Envelope bounds from Coulomb and oscillator tangents

(a) A particle in four dimensions has H = −∇² + V with V = √(r² + 4) (ħ²/2m = 1). E(n, ℓ) is the level with n radial nodes and angular momentum ℓ. Enclose E(0, 1), E(0, 4) and E(1, 0).
(b) As in (a), with V = 4√(r² + 4).
(c) As in (a), with V = 8√(r² + 4).

Bounds are rounded outwards (lower ones down, upper ones up). Percentage gaps come from the rounded numbers as printed.

(a) Here V′ = r/√(r² + 4), and
  (r²V′)′ = 2r²(r² + 6)/(r² + 4)^(3/2) ≥ 0
  (V′/r)′ = −r/(r² + 4)^(3/2) ≤ 0
So V is convex in −1/r and concave in r². It lies above each tangent A − Z/r, with levels A − Z²/(2n + 2ℓ + 3)², and below each tangent B + ω²r², with levels B + ω(4n + 2ℓ + 4).

E(0, 1). The best Coulomb contact solves r³V′ = 25/2, near r = 2.52. At r = 5/2, Z = r²V′ = 125√41/164 and A = V + rV′ = 33√41/41, so E ≥ 33√41/41 − (25√41/164)² > 4.20. For the oscillator r³V′ = 18 near 2.81. At r = 3, ω² = V′/(2r) = √13/26 and B = V − rV′/2 = 17√13/26, so E ≤ 17√13/26 + 6√(√13/26) < 4.60.

E(0, 4). The best Coulomb contact solves r³V′ = 121/2, near r = 4.07. At r = 4, Z = r²V′ = 32√5/5 and A = V + rV′ = 18√5/5, so E ≥ 18√5/5 − (32√5/55)² > 6.35. For the oscillator r³V′ = 72 near 4.30. At r = 9/2, ω² = V′/(2r) = √97/97 and B = V − rV′/2 = 113√97/388, so E ≤ 113√97/388 + 12√(√97/97) < 6.70.

E(1, 0). The best Coulomb contact solves r³V′ = 25/2, near r = 2.52. At r = 5/2, Z = r²V′ = 125√41/164 and A = V + rV′ = 33√41/41, so E ≥ 33√41/41 − (25√41/164)² > 4.20. For the oscillator r³V′ = 32 near 3.34. At r = 7/2, ω² = V′/(2r) = √65/65 and B = V − rV′/2 = 81√65/260, so E ≤ 81√65/260 + 8√(√65/65) < 5.33.

The bounds, and their gap as a share of the state's kinetic energy, are
level | lower | upper | numerical (uncertified) | kinetic energy (uncertified) | gap
E(0, 1) | 4.20 | 4.60 | 4.528 | 1.11 | 36%
E(0, 4) | 6.35 | 6.70 | 6.621 | 1.91 | 18%
E(1, 0) | 4.20 | 5.33 | 5.180 | 1.35 | 84%

(b) Here V′ = 4r/√(r² + 4), and
  (r²V′)′ = 8r²(r² + 6)/(r² + 4)^(3/2) ≥ 0
  (V′/r)′ = −4r/(r² + 4)^(3/2) ≤ 0
So V is convex in −1/r and concave in r².

E(0, 1). The best Coulomb contact solves r³V′ = 25/2, near r = 1.69. At r = 5/3, Z = r²V′ = 500√61/549 and A = V + rV′ = 344√61/183, so E ≥ 344√61/183 − (100√61/549)² > 12.65. For the oscillator r³V′ = 18 near 1.87. At r = 2, ω² = V′/(2r) = √2/2 and B = V − rV′/2 = 6√2, so E ≤ 6√2 + 6√(√2/2) = 3·2^(3/4) + 6√2 < 13.54.

E(0, 4). The best Coulomb contact solves r³V′ = 121/2, near r = 2.66. At r = 8/3, Z = r²V′ = 1024/45 and A = V + rV′ = 328/15, so E ≥ 328/15 − (1024/495)² > 17.58. For the oscillator r³V′ = 72 near 2.81. At r = 8/3, ω² = V′/(2r) = 3/5 and B = V − rV′/2 = 136/15, so E ≤ 136/15 + 12√(3/5) = 136/15 + 12√15/5 < 18.37.

E(1, 0). The best Coulomb contact solves r³V′ = 25/2, near r = 1.69. At r = 5/3, Z = r²V′ = 500√61/549 and A = V + rV′ = 344√61/183, so E ≥ 344√61/183 − (100√61/549)² > 12.65. For the oscillator r³V′ = 32 near 2.21. At r = 2, ω² = V′/(2r) = √2/2 and B = V − rV′/2 = 6√2, so E ≤ 6√2 + 8√(√2/2) = 4·2^(3/4) + 6√2 < 15.22.

The bounds, and their gap as a share of the state's kinetic energy, are
level | lower | upper | numerical (uncertified) | kinetic energy (uncertified) | gap
E(0, 1) | 12.65 | 13.54 | 13.430 | 2.49 | 36%
E(0, 4) | 17.58 | 18.37 | 18.228 | 4.49 | 18%
E(1, 0) | 12.65 | 15.22 | 14.962 | 3.11 | 83%

(c) Here V′ = 8r/√(r² + 4), and
  (r²V′)′ = 16r²(r² + 6)/(r² + 4)^(3/2) ≥ 0
  (V′/r)′ = −8r/(r² + 4)^(3/2) ≤ 0
So V is convex in −1/r and concave in r².

E(0, 1). The best Coulomb contact solves r³V′ = 25/2, near r = 1.40. At r = 4/3, Z = r²V′ = 256√13/117 and A = V + rV′ = 272√13/39, so E ≥ 272√13/39 − (256√13/585)² > 22.65. For the oscillator r³V′ = 18 near 1.54. At r = 3/2, ω² = V′/(2r) = 8/5 and B = V − rV′/2 = 82/5, so E ≤ 82/5 + 6√(8/5) = 82/5 + 12√10/5 < 23.99.

E(0, 4). The best Coulomb contact solves r³V′ = 121/2, near r = 2.17. At r = 11/5, Z = r²V′ = 10648√221/5525 and A = V + rV′ = 2736√221/1105, so E ≥ 2736√221/1105 − (968√221/5525)² > 30.02. For the oscillator r³V′ = 72 near 2.29. At r = 7/3, ω² = V′/(2r) = 12√85/85 and B = V − rV′/2 = 484√85/255, so E ≤ 484√85/255 + 12√(12√85/85) < 31.19.

E(1, 0). The best Coulomb contact solves r³V′ = 25/2, near r = 1.40. At r = 3/2, Z = r²V′ = 54/5 and A = V + rV′ = 136/5, so E ≥ 136/5 − (54/25)² = 14084/625 > 22.53. For the oscillator r³V′ = 32 near 1.81. At r = 5/3, ω² = V′/(2r) = 12√61/61 and B = V − rV′/2 = 388√61/183, so E ≤ 388√61/183 + 8√(12√61/61) < 26.48.

The bounds, and their gap as a share of the state's kinetic energy, are
level | lower | upper | numerical (uncertified) | kinetic energy (uncertified) | gap
E(0, 1) | 22.65 | 23.99 | 23.875 | 3.69 | 36%
E(0, 4) | 30.02 | 31.19 | 31.025 | 6.77 | 17%
E(1, 0) | 22.53 | 26.48 | 26.180 | 4.65 | 85%